Raising a lower bound one Pauli string at a time: 8 electrons in 6 orbitals of diazirine

Diazirine (CH₂N₂, SMILES C1N=N1, with its heavy atoms numbered from the left). Bond lengths in Å: C–N2 1.44; N2–N3 1.22. We keep 8 electrons in 6 localized RHF/cc-pVDZ orbitals, and freeze the other 14. Filled in the mean field: 1 = σ(C–N2), 2 = sp(N2), 3 = sp(N3), 4 = π(N2–N3). Empty: 5 = π*(N2–N3), 6 = σ*(C–N2).

We keep only the states in which each of the orbital pairs (1, 6) and (4, 5) holds one up and one down electron. Orbitals 2 and 3 stay full. Each electron is then a qubit, which is 0 in the first orbital of its pair and 1 in the second. Qubits 1 and 2 are the pairs' up electrons, and 3 and 4 their down electrons. Leaving out states can only raise the energy, so a lower bound for these qubits is not one for the whole active space. In Pauli strings, with rounded coefficients in millihartree and without its constant or any very small terms, H is defined as the average of this sum and its image under the exchange of qubits 1 ↔ 3 and 2 ↔ 4:
−12 X1 − 828 Z1 − 11 X2 − 369 Z2 − 109 X1X2 + 15 X1Z2 + 2 Y1Y2 + 3 Z1X2 + 166 X1X3 − 22 X1Z3 + 15 Z1Z3 − 135 X1X4 + 19 X1Z4 + 8 Z1X4 + 2 Z1Z4 + 171 X2X4 + 8 Z2Z4

E₀ is the lowest eigenvalue of this H. Its energy is linear in the moments, the expectation values of Pauli strings. As H is real, we can take the state to be real, so that strings with an odd number of Y's have moment zero. We also average the state over the exchange, so that a string and its image have the same moment. Minimizing ⟨H⟩ over all values of the moments that meet a chosen set of necessary conditions is a semidefinite program, and gives a lower bound (the moment or sum-of-squares hierarchy, or bootstrap).

The conditions that we impose are:
- Box bounds: every moment is within ±1.
- The square O†O has ⟨O†O⟩ ≥ 0 for every real combination O of the operators in a chosen basis, so that their moment matrix ⟨A†B⟩ is positive semidefinite. The basis can hold 1 and any string on one or two qubits, times i if it has an odd number of Y's. Products follow from X² = Y² = Z² = 1, XY = iZ, YZ = iX and ZX = iY. A moment enters the program when it first appears in H or in a condition, so a larger basis can bring new unknowns. So we test a candidate on the known part of its matrix, leaving out the operators whose products with it are new moments.

This H is small enough to diagonalize, so we do that first. To make a trial state, we take the main kets of the exact lowest state, and optimize and round their amplitudes. This trial state, which we don't normalize, gives an upper bound. Its kets give the qubits in order, with Z = 1 on 0 and Z = −1 on 1.
ψ = 200|0000⟩ − 42|0101⟩ − 19|1010⟩ + 8|0110⟩ + 8|1001⟩ + 5|1111⟩ + 4|1100⟩ + 4|0011⟩
Its energy is U ≈ −1231.394, and its correlation energy, counted from its first ket, is 59. By the gap we mean U minus the lower bound, and by a gain or loss a rise or fall of the lower bound. We also use E₀ to judge our progress and decide when to stop.

We start with these operators in the basis:
Basis: 1, Z1, Z2, Z3, Z4, X1X2, X1X3, X1X4, X2X3, X2X4, X3X4
The bound is then −1324.1.

At each step we look for single operators or small groups that would rule out the current minimizer, and shortlist them, mainly by cheap estimates that use ψ. We try each candidate by solving again, and keep the one that raises the bound most per operator. Those that we show or work through are picked afterwards: the winner, and a sample that favours large gains and violations. Choices are made before rounding, and ties or very near ties are broken arbitrarily. Gains, losses and computed bounds follow from the rounded gaps, so a very small gain or loss shows as zero. Moments, matrix entries, weights and other diagnostics are each rounded from unrounded values, so they can disagree in the last digits, or show as zero when small. Numbers are computed in floating point unless they are called proved. Proved bounds are rounded outwards, and the windows between them come from the printed numbers, as do percentages. By the minimizer we mean the optimal moments, taken near their analytic centre if they aren't unique.

The dual solution is a certificate: it writes ⟨H⟩ as the bound plus nonnegative terms, such as weighted squares. A term's slack is its value in ψ, so the slacks add up to the gap and show where the bound, or ψ, falls short. In a tight certificate, an operator's square can therefore have a large weight only if the operator nearly annihilates ψ. A certificate's split into squares isn't unique, so squares that we quote in different places can come from different splits. In tables, O combines the new operators, and perhaps some already in the basis, so that its square has a negative average at the minimizer.

Step 1. The gap is 92.7. We try 50 candidates, and show 9.
Terms with most slack, taking at most one from each block: 22(1 − ⟨X1Z3⟩) has 22; 19(1 + ⟨X1Z4⟩) has 19; 15(1 + ⟨X1Z2⟩) has 15.
The off-diagonal moments that lower the minimizer's energy most, relative to ψ, are ⟨X1Z3⟩ = 1 (0.00 in ψ; coefficient −22 in ⟨H⟩, counting every term with this moment), ⟨X1Z4⟩ = −1 (0.00 in ψ; coefficient 19 in ⟨H⟩), ⟨X1Z2⟩ = −1 (0.00 in ψ; coefficient 15 in ⟨H⟩) and ⟨X1⟩ = 1 (0.00 in ψ; coefficient −12 in ⟨H⟩).
add | O | ⟨O†O⟩ | in ψ | gain
X1 | X1 + Z2 − 1 | −2.8 | 1.2 | 62.7
X1, iY1, iY1X2 | X1 + iY1 − X1X2 − iY1X2 | −7.9 | 0.09 | 89.4
iY2 | iY2 − 0.6 Z2 − 0.6 X1X2 − 0.6 X2X3 | −1.7 | 1.9 | 26.8
X3 | Z2 + X3 − 1 | −2.8 | 1.2 | 62.7
iY1Z2 | Z1 − 0.7 Z3 + 0.7 iY1Z2 | −0.79 | 0.59 | 13.7
iY1X4 | X1X4 + 0.9 iY1X4 + 0.4 X2X3 + 0.3 X3X4 | −0.18 | 0.16 | 0.6
iY2X4 | X2X4 + iY2X4 + 0.5 Z2 + 0.5 X1X3 | −0.25 | 0.28 | 0.6
Y3Y4 | Z3 − Y3Y4 − 1.4 | −1.6 | 1.0 | 2.0
iY3Z4 | Z3 − 0.7 Z1 + 0.7 iY3Z4 | −0.79 | 0.59 | 13.7
We keep X1.

Step 2. The gap is 30.0. We try 51 candidates, and show 6.
Off the diagonal, the energy is lowered most by ⟨X2X4⟩ = −0.46 (−0.40 in ψ; coefficient 171 in ⟨H⟩), ⟨Z1X4⟩ = −1 (0.00 in ψ; coefficient 8 in ⟨H⟩), ⟨X1Z4⟩ = −0.40 (0.00 in ψ; coefficient 19 in ⟨H⟩) and ⟨X1Z2⟩ = −0.39 (0.00 in ψ; coefficient 15 in ⟨H⟩).
The minimizer has ⟨Z1X2⟩ = −1 (0.00 in ψ; coefficient 3 in ⟨H⟩), ⟨Z1X4⟩ = −1 (0.00 in ψ; coefficient 8 in ⟨H⟩) and ⟨X2X4⟩ = −0.46. For O = iY1 − 0.8 X1X2 − 0.8 X1X4,
⟨O†O⟩ = 2.28 + 1.6⟨Z1X2⟩ + 1.6⟨Z1X4⟩ + 1.28⟨X2X4⟩ = 2.28 − 1.60 − 1.60 − 0.59 = −1.51, against 1.8 in ψ.
Adding iY1 would constrain ⟨Z1X4⟩ and ⟨Z1X2⟩, whose box-bound terms have slack 8.0 + 3.0 = 11.0. It gains 24.1.
Other candidates:
add | O | ⟨O†O⟩ | in ψ | gain
iY1X2 | iY1X2 − 0.8 X1 − 0.8 Z2 | −1.4 | 2.2 | 6.3
X1Z3 | X1Z3 + 0.8 X1X2 + 0.8 X1X4 | −1.5 | 1.8 | 11.4
iX1Y4 | X1X4 + 0.8 iX1Y4 − 0.6 X1 + 0.6 X1X2 − 0.4 X2X4 | −0.20 | 0.57 | 2.1
iY1X4 | iY1X4 − 0.8 X1 + 0.8 X1X4 | −1.1 | 0.72 | 9.9
iZ3Y4 | Z4 − 0.7 Z2 + 0.7 iZ3Y4 | −0.80 | 0.59 | 3.0
We keep iY1. To see why iY1 and X1 go together, note that iY1|0000⟩ = −X1|0000⟩. So this ket of ψ is annihilated by iY1 + X1. Its square averages to 0.044 in ψ, against 1.0 for iY1 alone. The new certificate has iY1 in the square of X1 + 0.98 iY1 − 0.64 Z1 − 0.12 X1X4 + …, with weight 34, and its cross terms with iY1 supply all of the coefficient 8 of ⟨Z1X4⟩ in ⟨H⟩.

Step 3. The gap is 5.88. We try 50 candidates, and show 6.
Off the diagonal, the energy is lowered most by ⟨X2X4⟩ = −0.420 (−0.399 in ψ; coefficient 171 in ⟨H⟩), ⟨X1X3⟩ = −0.204 (−0.187 in ψ; coefficient 166 in ⟨H⟩) and ⟨Y1Y2⟩ = −1 (−0.06 in ψ; coefficient 2 in ⟨H⟩).
The minimizer has ⟨X2⟩ = 0.157 (0.00 in ψ; coefficient −11 in ⟨H⟩), ⟨Z1⟩ = 0.974 and ⟨Z1X4⟩ = 0.104. For O = X1 + iY1 − X1X4 − iY1X4,
⟨O†O⟩ = 4 − 4⟨Z1⟩ − 4⟨X2⟩ + 4⟨Z1X4⟩ = 4.000 − 3.896 − 0.628 + 0.416 = −0.108, against 0.088 in ψ.
Adding iY1X4 would bring in the new moment ⟨Y1Y4⟩. It gains 0.70.
Other candidates:
add | O | ⟨O†O⟩ | in ψ | gain
iY1X2 | Z2 − 0.7 Z4 − 0.7 iY1X2 | −0.79 | 0.50 | 2.60
iY1X3 | X1X3 + iY1X3 + 0.9 X1 + 0.8 iY1 + 0.3 Z1 + 0.3 X2X4 | −0.058 | 0.14 | 0.23
Z1Z4 | Z1 − 0.9 Z1Z4 + 0.5 X2X4 | −0.019 | 0.026 | 0.19
iX2Y4 | X2X4 + 0.9 iX2Y4 + 0.4 Z1 + 0.2 X1 | −0.060 | 0.055 | 2.74
iY3X4 | Z4 − 0.7 Z2 − 0.7 iY3X4 | −0.79 | 0.50 | 2.57
We keep iX2Y4. Note that iX2Y4|0000⟩ = −X2X4|0000⟩. So this ket of ψ is annihilated by iX2Y4 + X2X4. Its square averages to 0.18 in ψ, against 1.0 for iX2Y4 alone. The new certificate has iX2Y4 in the square of iX2Y4 + 0.97 X2X4 + 0.3 Z4 + 0.09 + …, with weight 139, and its cross terms with iX2Y4 supply 84 of the coefficient 171 of ⟨X2X4⟩ in ⟨H⟩.

Step 4. The gap is 3.14. We try 50 candidates, and show 9.
Terms with most slack: 2.0(1 + ⟨Y1Y2⟩) has 1.9; the square of Z1 − 0.38 Z4 − 0.38 iX2Y4 − 0.61 + … with weight 100 has 0.6.
(a) The minimizer has ⟨Y1Y2⟩ = −1 (−0.06 in ψ; coefficient 2 in ⟨H⟩) and ⟨Z2Z4⟩ = 0.99. For O = Z4 − 0.7 Z2 − 0.7 iY3X4,
⟨O†O⟩ = 1.98 − 1.4⟨Z2Z4⟩ + 1.4⟨Y1Y2⟩ = 1.98 − 1.39 − 1.40 = −0.81, against 0.50 in ψ.
Adding iY3X4 would bring in the new moment ⟨Y1X2Y3⟩, and constrain ⟨Y1Y2⟩, whose box-bound term has slack 1.88. It gains 2.20.
(b) For O = Z2 − 0.7 Z4 − 0.7 iY1X2,
⟨O†O⟩ = 1.98 − 1.4⟨Z2Z4⟩ + 1.4⟨Y1Y2⟩ = 1.98 − 1.39 − 1.40 = −0.81, against 0.50 in ψ.
Adding iY1X2 would bring in the new moment ⟨Y1Y4⟩, and constrain ⟨Y1Y2⟩, whose box-bound term has slack 1.88. It gains 2.35.
Gains from other candidates: X2 → 0.44; iY2 → 1.96; iX1Y2 → 2.30; Y1Y2 → 1.94; iY1X4 → 0.58; Z3X4 → 0.18; Z3Z4 → 1.87.
We keep iY1X2. Note that iY1X2|0000⟩ = −X1X2|0000⟩. So this ket of ψ is annihilated by iY1X2 + X1X2. Its square averages to 0.044 in ψ, against 1.0 for iY1X2 alone. The new certificate has iY1X2 in the square of X1X2 + 0.99 iY1X2 − 0.46 Z3 + 0.38 Z4 + …, with weight 21.

If a square averages to −v at the minimizer, forcing it up to zero should raise the bound by about kv²/2, where k is its stiffness. A new operator often gains more than that, since it allows other squares too. One extra solve gives the stiffness of every square: 1/k = gᵀ(∇²Φ)⁻¹g, where g is the gradient of that average with respect to the independent moments, and Φ = −μ Σ log det is the interior-point solver's barrier, summed over the blocks and scalar inequalities, at the central path's point with μ = gap/200. These estimates can be a poor guide, so we leave them out at steps where box bounds account for much of the gap, and out of a step's table, or its set of worked examples, if that has an estimate far above the gap.

Step 5. The gap is 0.790. We try 51 candidates, and show 9.
Terms with most slack: the square of Z1 − 0.42 iX2Y4 − 0.39 Z4 − 0.68 + … with weight 139 has 0.44.
The minimizer has ⟨Z1X4⟩ = −0.056 (0.00 in ψ; coefficient 8 in ⟨H⟩), ⟨Z1⟩ = 0.977 and ⟨X2⟩ = −0.013. For O = Z1 + X4 − Z1X4 − 1,
⟨O†O⟩ = 4 + 4⟨Z1X4⟩ − 4⟨X2⟩ − 4⟨Z1⟩ = 4.000 − 0.224 + 0.052 − 3.908 = −0.080, against 0.088 in ψ.
Adding X4 and Z1X4 would bring in 5 new moments, and give the enlarged matrix the lowest eigenvalue −0.035, whose eigenvector's square has stiffness 240, which suggests a gain of 0.15. They gain 0.470, and separately they gain 0.327 and 0.182.
Other candidates:
add | lowest eigenvector of the enlarged matrix | eigenvalue −v | eigenvector's square in ψ | k | kv²/2 | gain
X2 | 0.8 Z3 − 0.4 Z2 + 0.3 X2X4 + 0.05 X2 + … | −0.0020 | 0.0037 | 1200 | 0.002 | 0.126
X3 | 0.5 X1 + 0.5 iY1 + 0.4 Z2 + 0.1 X3 + … | −0.011 | 0.0046 | 5600 | 0.34 | 0.523
iY4 | 0.5 X1X2 + 0.5 iY1X2 − 0.3 Z4 − 0.05 iY4 + … | −0.0027 | 0.0045 | 2200 | 0.008 | 0.148
iY1Z2 | 0.6 Z2 + 0.5 Z1 − 0.5 Z3 + 0.1 iY1Z2 + … | −0.0018 | 0.0035 | 23000 | 0.037 | 0.052
X1Z4 | 0.5 Z4 + 0.3 Z1 − 0.2 X1Z4 − 0.7 + … | −0.0053 | 0.0056 | 6500 | 0.091 | 0.180
iY1X4 | 0.5 X1X4 + 0.5 iY1X4 − 0.4 X1 − 0.4 iY1 + … | −0.035 | 0.0090 | 250 | 0.15 | 0.220
iX2Y3 | 0.5 Z1 − 0.5 X2X3 − 0.5 iX2Y3 − 0.3 Z3 + … | −0.0011 | 0.00006 | 25000 | 0.015 | 0.026
Z3Z4 | 0.5 Z4 + 0.4 Z3 − 0.3 Z3Z4 − 0.6 + … | −0.0014 | 0.0010 | 7500 | 0.007 | 0.027
We keep X3.

Step 6. The gap is 0.267. We try 41 candidates, and show 9.
Terms with most slack: the square of Z1 + 0.82 X2X4 + 0.74 iX2Y4 − 0.66 + … with weight 136 has 0.18.
add | eigenvector | −v | in ψ | k | kv²/2 | gain
X4 | 0.7 Z4 − 0.3 X2X4 + 0.09 X4 − 0.3 + … | −0.0071 | 0.0069 | 120 | 0.003 | 0.060
iY4 | 0.8 Z4 + 0.3 iX2Y4 − 0.3 X1 − 0.1 iY4 + … | −0.0076 | 0.0057 | 130 | 0.004 | 0.064
iX1Y2, iY2X3 | 0.5 X2X3 − 0.5 X1X2 − 0.5 iX1Y2 + 0.5 iY2X3 + … | −0.021 | 0.0077 | 64 | 0.014 | 0.022
Y1Y2 | 0.6 iY1X2 − 0.5 Y1Y2 + 0.3 Z2 − 0.4 + … | −0.0017 | 0.0031 | 1200 | 0.002 | 0.013
iX1Y4, iX3Y4 | 0.5 X1X4 − 0.5 X3X4 + 0.5 iX1Y4 − 0.4 iX3Y4 + … | −0.021 | 0.0076 | 64 | 0.014 | 0.031
iY2X3 | 0.5 iY2X3 + 0.5 X2X3 − 0.5 X1X2 − 0.4 iY1X2 + … | −0.011 | 0.0042 | 210 | 0.013 | 0.021
Z2Z3 | 0.7 Z2 − 0.4 Z2Z3 + 0.2 Z3 − 0.5 + … | −0.0015 | 0.0014 | 2500 | 0.003 | 0.005
X2Z4 | 0.5 iX2Y4 + 0.5 Z4 + 0.5 X2X4 − 0.09 X2Z4 + … | −0.0073 | 0.0057 | 150 | 0.004 | 0.011
Z2X4 | 0.6 Z2 − 0.5 Z4 + 0.4 X1 − 0.07 Z2X4 + … | −0.0038 | 0.0020 | 620 | 0.004 | 0.010
We keep iY4.

Step 7. The gap is 0.203. We try 45 candidates, and show 10.
add | eigenvector | −v | in ψ | k | kv²/2 | gain
iY2 | 0.5 X2X4 + 0.4 iX2Y4 + 0.4 X1 + 0.03 iY2 + … | −0.00061 | 0.00064 | 110000 | 0.020 | 0.033
iX1Y3 | 0.6 X1X3 + 0.5 iX1Y3 + 0.3 Z4 − 0.3 + … | −0.0095 | 0.00010 | 340 | 0.015 | 0.016
iY1X3 | 0.6 X1X3 + 0.5 iY1X3 + 0.3 Z4 − 0.3 + … | −0.0095 | 0.00010 | 330 | 0.015 | 0.014
iX1Y4, Y1Y4 | 0.7 iX1Y4 − 0.5 Y1Y4 + 0.3 X1X2 + 0.2 iY1X2 + … | −0.0034 | 0.00028 | 2700 | 0.016 | 0.027
X1Z4 | 0.5 Z1 + 0.3 Z4 − 0.03 X1Z4 − 0.8 + … | −0.00015 | 0.00029 | 2400000 | 0.027 | 0.049
Y1Y4 | 0.8 Z4 − 0.2 Z1 − 0.1 Y1Y4 − 0.5 + … | −0.000087 | 0.00045 | 710000 | 0.003 | 0.004
Z1Z4 | 0.8 Z4 − 0.4 Z1Z4 + 0.1 Z1 − 0.5 + … | −0.0015 | 0.0012 | 4600 | 0.005 | 0.012
iY2X4 | 0.7 X2X4 + 0.5 iY2X4 − 0.3 Z4 + 0.2 Z2 + … | −0.00026 | 0.00057 | 300000 | 0.010 | 0.017
Y3Y4 | 0.8 Z4 + 0.2 iX2Y4 − 0.1 Y3Y4 − 0.6 + … | −0.00012 | 0.00046 | 530000 | 0.004 | 0.007
Z3Z4 | 0.7 Z4 − 0.3 Z3Z4 − 0.1 X2X4 − 0.5 + … | −0.0014 | 0.0012 | 4900 | 0.005 | 0.012
We keep X1Z4.

With 7 operators added, the bound is −1231.548 and the gap is 0.154. We stop here, because little is left to gain in this way.

Putting every allowed operator into the basis would leave a gap of 0.086.

To see which of the first 6 choices still matter, we take each out of the final basis in turn:
operators | gain when added | loss if removed now
X1 | 62.7 | 2.120
iY1 | 24.1 | 8.76
iX2Y4 | 2.74 | 0.517
iY1X2 | 2.35 | 2.131
X3 | 0.523 | 0.205
iY4 | 0.064 | 0.113

A cheaper search takes the candidate with the highest score per operator at each step, without trying the others. Let −v be the lowest eigenvalue that the candidate's block would have at the minimizer, and s the average in ψ of that eigenvector's square. From the same start, each score picks up to 7 operators, and stops sooner if it finds no candidate that fits. These are its picks, and the gap after each:
By the violation v: X1 → 30.0; iY1 → 5.88; iY1X2 → 3.28; X4 → 0.597; iY1X4 → 0.345; X3 → 0.251; iY1X3 → 0.239.
By the relative violation v/(v + s): iY1X2 → 90.1; iX2Y3 → 90.0; iX1Y3 → 90.0; X1 → 23.57; iY1Z4 → 12.11; iX1Y4 → 1.117; Z1Z3 → 0.986.
By their product v²/(v + s): X1 → 30.0; iY1 → 5.88; iY3X4 → 3.31; iY1X4 → 3.03; X2 → 0.373; X3 and iY3 → 0.196.
The search above left 0.154 after 7 operators.

The sum-of-squares certificate for the conditions that we chose, rounded to rational numbers and verified in exact arithmetic, proves E₀ ≥ −1231.549. These are some of its main squares:
weight | operator | slack
351 | Z1 − 0.2 X1X3 − 0.12 iY1 − 1.02 + … | 0.074
130 | iX2Y4 + 0.92 X2X4 + 0.42 Z4 − 0.1 Z3 + … | 0.036
43 | Z4 − 0.5 X2X4 + 0.13 X1X2 − 1.31 + … | 0.021
16 | X1X2 + 0.99 iY1X2 − 0.45 Z3 + 0.45 + … | 0.009
6.7 | X1 + 0.99 iY1 + 0.88 Z2 − 1.86 + … | 0.014
Note that Z1|0000⟩ = |0000⟩. So this ket of ψ is annihilated by Z1 − 1. Its square averages to 0.044 in ψ, against 1.0 for Z1 alone.

With the trial state, we have proved −1231.549 ≤ E₀ ≤ −1231.394, a window of 0.155, or 0.26% of ψ's correlation energy. Our earlier diagonalization gave E₀ ≈ −1231.480, so the lower bound is off by 0.069 and the upper by 0.086.